Choosing moments to bound the energy of a C₂₀H₁₄ hydrocarbon with four hexagons in the Hubbard model

The molecule is C₂₀H₁₄, with the SMILES c1ccc(-c2cc3ccccc3c3ccccc23)cc1. Its 20 carbons, numbered in that order, have one π orbital each, and the 23 bonds are 1–2–…–18, 19–20, 1–20, 4–19, 5–18, 7–12 and 13–18. The Hamiltonian is H = −t Σ hᵢⱼ + U Σ nᵢ↑nᵢ↓, where hᵢⱼ = Σσ (c†ᵢσ cⱼσ + h.c.) hops along a bond. Here t = 1 and U = 3, so energies are in units of t.

E₀ is the lowest energy of this finite lattice model with 20 π electrons. Which of eight families of constraints raise a lower bound on it most cheaply?

Bounds are rounded outwards (lower ones down, upper ones up). Unless stated otherwise, gaps and percentages come from the printed numbers.

The Hückel levels are ±2.499, ±2.117, ±1.940, ±1.592, ±1.313, ±1.187, ±1 (twice), ±0.763 and ±0.515, so 20 free electrons close a shell below a gap of 1.030, at a total of −27.85. With the interaction, the best determinant found, which breaks spin symmetry with |n↑ − n↓| up to 0.62, gives E₀ ≤ −13.464, and a matrix-product state of bond dimension 200 gives E₀ ≤ −15.763. Their difference, 2.299, serves as the correlation energy.

A ground state makes the matrix ⟨A†B⟩ positive semidefinite for A, B in any list of operators, and has ⟨A†(Σnᵢ − 20)⟩ = 0, so the least ⟨H⟩ under these conditions is a lower bound. The first list has 1, cᵢσ, nᵢ, nᵢ↑nᵢ↓, cᵢ↑cᵢ↓, the spins Sᵢ and their adjoints. Averaging over spin rotations, particle–hole conjugation and the symmetry (2↔20, 3↔19) leaves 724 unknown moments, and the bound is −27.850, which up to rounding is no better than dropping the interaction. No state has the optimal moments found. They make atom 4 empty, single and double with probabilities p₀ = 0.000, p₁ = 1.000 and p₂ = 0.000, for which Cauchy–Schwarz limits √(⟨h₃₄⟩² + ⟨h₄₅⟩² + ⟨h₄,₁₉⟩²) to √(8p₁)(√p₀ + √p₂) = 0.00, yet they have √(1.227² + 0.771² + 1.227²) = 1.90.

At atom 4 the equations of motion are
  [c₄↑, H] = −c₃↑ − c₅↑ − c₁₉↑ + 3n₄↓c₄↑,
  [n₄↓c₄↑, H] = 3n₄↓c₄↑ − (n₄↓c₃↑ − S⁻₄c₃↓ + c†₃↓c₄↑c₄↓) − (n₄↓c₅↑ − S⁻₄c₅↓ + c†₅↓c₄↑c₄↓) − (n₄↓c₁₉↑ − S⁻₄c₁₉↓ + c†₁₉↓c₄↑c₄↓).
They suggest some of these eight candidates, each taken together with adjoints, spin-rotated images and i ↔ j:
- Hubbard operators: nᵢ↓cᵢ↑ on the 20 atoms
- singlet pairs: cᵢ↑cⱼ↓ − cᵢ↓cⱼ↑ on the 23 bonds
- triplet pairs: cᵢ↑cⱼ↑ on the 23 bonds
- spin-dressed electrons: Sᶻᵢcⱼ↑ + S⁻ᵢcⱼ↓ on the 23 bonds
- charge-dressed electrons: nᵢcⱼ↑ on the 23 bonds
- assisted hops: Σσ (nᵢ,−σ − ½)c†ᵢσ cⱼσ on the 23 bonds
- spin-dressed Hubbard operators: Sᶻᵢ(nⱼ↓ − ½)cⱼ↑ + S⁻ᵢ(nⱼ↑ − ½)cⱼ↓ on the 23 bonds
- three-site density matrices: ρ ⪰ 0 on the 32 connected triples

Each round tries every candidate left. The table gives the share of the remaining gap that it closes, and in brackets the moments that it adds. Of those that close at least 2% and a third of the round's largest share, the best per added moment is kept. A row ends when its family is kept, and too large means over 3500 moments. Nothing tried in round 4 reaches 2%, so we stop there. Figures for sets whose bounds aren't printed use unrounded values.

candidate | round 1 | round 2 | round 3 | round 4
Hubbard operators | 88% (228)
singlet pairs | 43% (196) | 0% (196) | 0% (196) | 0.4% (167)
triplet pairs | 0% (196) | 0% (196) | 0% (196) | 0% (167)
spin-dressed electrons | 0% (708) | 52% (1014)
charge-dressed electrons | 57% (708) | 21% (1014) | too large | too large
assisted hops | 39% (2178) | 0% (2158) | too large | too large
spin-dressed Hubbard operators | 0% (764) | 25% (1014) | too large | too large
three-site density matrices | 68% (1038) | 13% (962) | 11% (821)

round | added | moments | largest block | seconds for the kept set | E₀ ≥ | gap/correlation energy
1 | Hubbard operators | 952 | 36 | 0.7 | −17.179 | 62%
2 | spin-dressed electrons | 1966 | 76 | 3.2 | −16.447 | 30%
3 | three-site density matrices | 2787 | 76 | 17 | −16.369 | 26%

The spin-dressed electrons work together with the Hubbard operators: they raise the bound by under 0.001 in round 1, but by 0.732 in round 2. Once the Hubbard operators are in, the gain from three-site density matrices falls from 8.216 to 0.190. Leaving one family out of the final set multiplies its gap by 3.0 (Hubbard operators), 2.0 (spin-dressed electrons) and 1.13 (three-site density matrices).

Here are some uncertified moments of the optima found, beside the symmetry-averaged trial state's. Spin correlations are left out where the energy needn't fix them yet.

moment | round 1 | round 2 | round 3 | trial state
⟨n₁↑n₁↓⟩ | 0.118 | 0.130 | 0.134 | 0.145
⟨n₂↑n₂↓⟩ | 0.121 | 0.132 | 0.136 | 0.145
⟨n₃↑n₃↓⟩ | 0.114 | 0.129 | 0.133 | 0.145
⟨n₄↑n₄↓⟩ | 0.134 | 0.148 | 0.153 | 0.162
⟨n₅↑n₅↓⟩ | 0.127 | 0.143 | 0.149 | 0.158
⟨n₆↑n₆↓⟩ | 0.105 | 0.123 | 0.128 | 0.142
⟨n₇↑n₇↓⟩ | 0.137 | 0.150 | 0.155 | 0.167
⟨h₁₂⟩ | 1.144 | 1.146 | 1.152 | 1.163
⟨h₂₃⟩ | 1.180 | 1.182 | 1.191 | 1.188
⟨h₃₄⟩ | 1.046 | 1.065 | 1.077 | 1.107
⟨h₄₅⟩ | 0.819 | 0.769 | 0.763 | 0.680
⟨h₅₆⟩ | 1.109 | 1.173 | 1.195 | 1.287
⟨h₅,₁₈⟩ | 0.887 | 0.870 | 0.875 | 0.845
⟨h₆₇⟩ | 1.000 | 0.971 | 0.972 | 0.885
⟨S₁·S₂⟩ | – | −0.323 | −0.286 | −0.279
⟨S₂·S₃⟩ | – | −0.337 | −0.304 | −0.290
⟨S₃·S₄⟩ | – | −0.286 | −0.245 | −0.245
⟨S₄·S₅⟩ | – | −0.181 | −0.126 | −0.084
⟨S₅·S₆⟩ | – | −0.345 | −0.313 | −0.336
⟨S₅·S₁₈⟩ | – | −0.211 | −0.162 | −0.132

With the multipliers checked in interval arithmetic, the families kept give −16.369 ≤ E₀ ≤ −15.763.